Density-matrix conditions for a 10-site piece of the triangular lattice in the Hubbard model

The sites, with one orbital each, lie on a triangular grid:

   1
 2   3   4   5   6
       7   8   9
        10

The 16 nearest-neighbour bonds are 1–2–3–4–5–6, 7–8–9, 1–3, 3–7, 4–7, 4–8, 5–8, 5–9, 6–9, 7–10 and 8–10. The Hamiltonian is H = −t Σ hᵢⱼ + U Σ nᵢ↑nᵢ↓, where hᵢⱼ = Σσ (c†ᵢσ cⱼσ + h.c.) hops along a bond. Here t = 1 and U = 4, so energies are in units of t.

We bound E₀, the lowest energy of this finite lattice model with 11 electrons and any spin, by minimizing ⟨H⟩ under conditions that every two-electron density matrix obeys. The dual solutions are verified in interval arithmetic.

Bounds are rounded outwards (lower ones down, upper ones up). Gaps, gains and their percentages come from the printed numbers.

The one-electron levels are −3.621, −2.229, −1.460, −0.322, 0.374, 0.860, 1, 1.591, 1.775 and 2.031, so 11 free electrons leave an open shell, with one in the orbital at 0.860. The best determinant found gives E₀ ≤ −2.833 and a Lanczos vector of spin 1/2 over 52,920 determinants gives E₀ ≤ −3.952, a correlation energy of 1.119.

Averaged over spin rotations and the symmetry (1↔2), the one- and two-electron density matrices have 1883 distinct entries, which fix ⟨H⟩ and are tied by ⟨Σnᵢ⟩ = 11 and ⟨c†c(Σnᵢ − 11)⟩ = 0. Condition D asks for ⟨A†A⟩ ≥ 0 for every combination A of products cc, which gives blocks of 55 singlet and 45 triplet pairs. Alone, it lets all 55 electron pairs take the ground state of two electrons with the one-body terms divided by 10. That energy is at least −0.6351 for a singlet and −0.5850 for a triplet, so E₀ ≥ 55×(−0.6351) = −34.9305. This puts 9.70 electrons in one orbital.

Q does the same for c†c†, and G for c†c less a constant, with 100 charge and 100 spin operators. T1 and T2 ask for ⟨A†A + AA†⟩ ≥ 0 with A made of ccc or of c†cc, in which three-electron terms cancel. Here their terms lie on at most two sites or on one of the 27 connected triples. Symmetry splits the blocks further.

conditions | largest block | seconds | E₀ ≥ | gap/correlation energy
DQ | 46 | 2.8 | −6.670 | 243%
DG | 82 | 4.1 | −5.359 | 126%
DQG | 82 | 5.1 | −4.871 | 82%
DQG + T1 | 122 | 7.2 | −4.689 | 66%
DQG + T2 terms within a bond | 96 | 4.7 | −4.864 | 82%
DQG + T2 terms on any two sites | 228 | 7.4 | −4.742 | 71%
DQG + T1 + T2 | 375 | 26 | −4.444 | 44%

The optima found violate the missing conditions by these lowest eigenvalues, for A with a unit vector of coefficients over distinct products of spin orbitals.

optimum | Q (singlet, triplet) | G (charge, spin) | T1 (spin ½, 3/2) | T2 (spin ½, 3/2)
D | −4.2, −4.2 | −10, −44 | −4.0, −3.6 | −32, −32
DQ | imposed | −0.40, −0.45 | −0.11, −0.062 | −0.50, −0.47
DG | −0.098, −0.024 | imposed | −0.065, −0.0062 | −0.093, −0.043
DQG | imposed | imposed | −0.051, −0.0040 | −0.064, −0.038
DQG + T1 | imposed | imposed | imposed | −0.028, −0.034

A most violated T2 operator at the DQG optimum has 1%, 79% and 20% of its weight on one, two and three sites. Of the 0.427 that T1 and T2 gain together, T1 alone brings 43% and T2 within bonds 2%. Taking one block out of DQG lowers its unrounded bound by 0.377 for Q's singlets, 0.359 for G's spin block, 0.146 for D's singlets, 0.062 for G's charge block and 0.032 for Q's triplets, and by under 0.001 for D's triplets. Some of the uncertified optimal moments compare with the symmetry-averaged trial state's as follows.

moment | DQ | DQG | all five | trial state
⟨n₁⟩ | 1.064 | 1.097 | 1.084 | 0.965
⟨n₃⟩ | 1.089 | 1.081 | 1.081 | 1.101
⟨n₄⟩ | 1.125 | 1.112 | 1.125 | 1.145
⟨n₅⟩ | 1.086 | 1.086 | 1.092 | 1.118
⟨n₆⟩ | 1.154 | 1.137 | 1.133 | 1.197
⟨n₁↑n₁↓⟩ | 0.092 | 0.139 | 0.140 | 0.074
⟨n₃↑n₃↓⟩ | 0.129 | 0.164 | 0.184 | 0.196
⟨n₄↑n₄↓⟩ | 0.155 | 0.176 | 0.204 | 0.229
⟨n₅↑n₅↓⟩ | 0.121 | 0.157 | 0.176 | 0.211
⟨n₆↑n₆↓⟩ | 0.167 | 0.172 | 0.178 | 0.247
⟨h₁₂⟩ | 1.177 | 0.849 | 0.823 | 1.339
⟨h₁₃⟩ | 0.580 | 0.680 | 0.690 | 0.422
⟨h₃₄⟩ | 0.739 | 0.721 | 0.768 | 0.747
⟨h₃₇⟩ | 1.039 | 0.860 | 0.891 | 1.053
⟨h₄₅⟩ | 0.988 | 0.874 | 0.905 | 0.886
⟨S₁·S₂⟩ | −0.786 | −0.229 | −0.200 | −0.576
⟨S₁·S₃⟩ | −0.176 | −0.112 | −0.113 | −0.015
⟨S₃·S₄⟩ | −0.232 | −0.108 | −0.118 | −0.117
⟨S₃·S₇⟩ | −0.476 | −0.184 | −0.193 | −0.277
natural occupation 5 | 1.821 | 1.458 | 1.394 | 1.660
natural occupation 6 | 0.735 | 0.889 | 0.895 | 1.002
natural occupation 7 | 0.475 | 0.672 | 0.673 | 0.295

As U varies, the first three rungs give these lower bounds.

U | best determinant | trial spin | E₀ ≤ | DQ | DG | DQG | last gap/correlation energy
−4 | −27.160 | 1/2 | −28.308 | −149.477 | −29.913 | −29.616 | 114%
1 | −10.623 | 1/2 | −10.763 | −11.244 | −10.902 | −10.832 | 49%
2 | −7.652 | 1/2 | −8.195 | −9.489 | −8.703 | −8.489 | 54%
4 | −2.833 | 1/2 | −3.952 | −6.670 | −5.359 | −4.871 | 82%
8 | 3.240 | 1/2 | 2.116 | −1.957 | −0.702 | 0.505 | 143%
16 | 12.051 | 1/2 | 11.400 | 6.544 | 5.766 | 9.340 | 316%